Ground-state energy of soft matter in 8 dimensions with the flat-topped repulsion exp(−(r/1.06)⁸)

Identical classical particles lie in 8 dimensions at mean density 1, with the pair energy v(r) = exp(−(r/1.06)⁸). They may coincide. Bound e₀, the infimum of the energy per particle e over all periodic configurations, with any cell and any number of particles in it.

Bounds are rounded outwards (lower ones down, upper ones up). Unless stated otherwise, gaps come from the printed bounds.

Poisson summation gives, for any smooth and rapidly falling radial h,
e = [ĥ(0) − h(0)]/2 + ½ Σ n (v − h)(r) + ½ Σ m ĥ(k),
where n is the mean number of partners at distance r, m ≥ 0 is the Bragg intensity at |k| > 0 (1 for each reciprocal vector of a lattice), and transforms use exp(−2πik·x). The first term is Cohn and Kumar's bound if h ≤ v and ĥ ≥ 0. Numerically v̂(0) = 6.469, and v̂ dips to −0.064 at k = 1.29, so h = v isn't allowed. The E₈ crystal has its first Bragg shell at 1.414, and putting that at the dip would take (1.414/1.29)⁸ = 2.1 particles per site.

The best trial crystal from a wider scan, and four of its rivals, with each pair on a site costing v(0) = 1. Both v and e use the unrounded r, and e covers all shells, with the tail bounded.
crystal | per site | first three r (n) on other sites | v(r) | e, at most
E₈ | 1 | 1.414 (240), 2 (2160), 2.449 (6720) | 4.37×10⁻⁵, <10⁻¹², <10⁻¹² | 0.005241717
D₈ | 1 | 1.297 (112), 1.834 (1136), 2.246 (3136) | 0.00661, <10⁻¹², <10⁻¹² | 0.371
E₈ | 2 | 1.542 (480), 2.181 (4320), 2.671 (13440) | 1.9×10⁻⁹, <10⁻¹², <10⁻¹² | 0.501
D₈ | 2 | 1.414 (224), 2 (2272), 2.449 (6272) | 4.37×10⁻⁵, <10⁻¹², <10⁻¹² | 0.505
A₈ | 2 | 1.344 (144), 1.901 (1512), 2.328 (4368) | 0.00124, <10⁻¹², <10⁻¹² | 0.590

A certificate of degree 3. With x = πr² and y = πk², the transform takes x, x², x³ times e⁻ˣ to 4 − y, 20 − 10y + y², 120 − 90y + 18y² − y³ times e⁻ʸ. So
h = (0.00741 + 0.000128x + 0.000995x² − 0.000172x³) e⁻ˣ has
ĥ = (0.007182 + 0.005402y − 0.002101y² + 0.000172y³) e⁻ʸ.
Interval arithmetic proves h ≤ v and ĥ ≥ 0. It's nearly tight at r = 1.47 (v = 1.145×10⁻⁶, h = 3.629×10⁻⁷) and k = 1.47 (ĥ = 9.5×10⁻⁷). With ĥ(0) = 0.0071820 it gives e₀ ≥ −0.0002, which says less than v ≥ 0 does.

Higher degrees, verified in the same way, with the best of five widths. Gaps are relative to the upper bound. The shells (uncertified) are the first with a weight over 0.001 in the relaxed optimum, the cheapest n, m ≥ 0 that obey Poisson's formula to that degree. No configuration need have them.
degree | x/πr² | r (n) | k (m) | lower bound | gap | seconds (for that width)
3 | 1 | 1.47 (372) | 1.47 (372) | 0.00020 | 96% | 0.07
7 | 1 | 1.425 (262), 2.075 (3546) | 1.425 (262), 2.075 (3546) | 0.00307 | 41% | 0.09
15 | 1 | 1.415 (241), 2.006 (2252), 2.486 (8544) | 1.415 (241), 2.006 (2252) | 0.005071 | 3.3% | 0.1
27 | 1 | 1.414 (240), 2 (2163), 2.451 (6787) | 1.414 (240), 2 (2163) | 0.00523619 | 0.11% | 0.2
41 | 0.8 | 1.414 (240), 2 (2160), 2.45 (6723) | 1.414 (240), 2 (2160) | 0.005241424 | 0.0056% | 0.6
So 0.005241424 ≤ e₀ ≤ 0.005241717.

The gap, from unrounded values, shell by shell in the best trial state:
shell | n or m | share of gap
r = 1.414 | 240 | under 0.1%
r = 2 | 2160 | 0.1%
r = 2.449 | 6720 | 0.2%
k = 1.414 | 240 | 0.1%
k = 2 | 2160 | 0.2%
k = 2.449 | 6720 | 0.3%
Farther shells supply 99.1%.

The last h also proves e₀ ≥ 0.0526226659ρ − 0.0473812419 at every density ρ.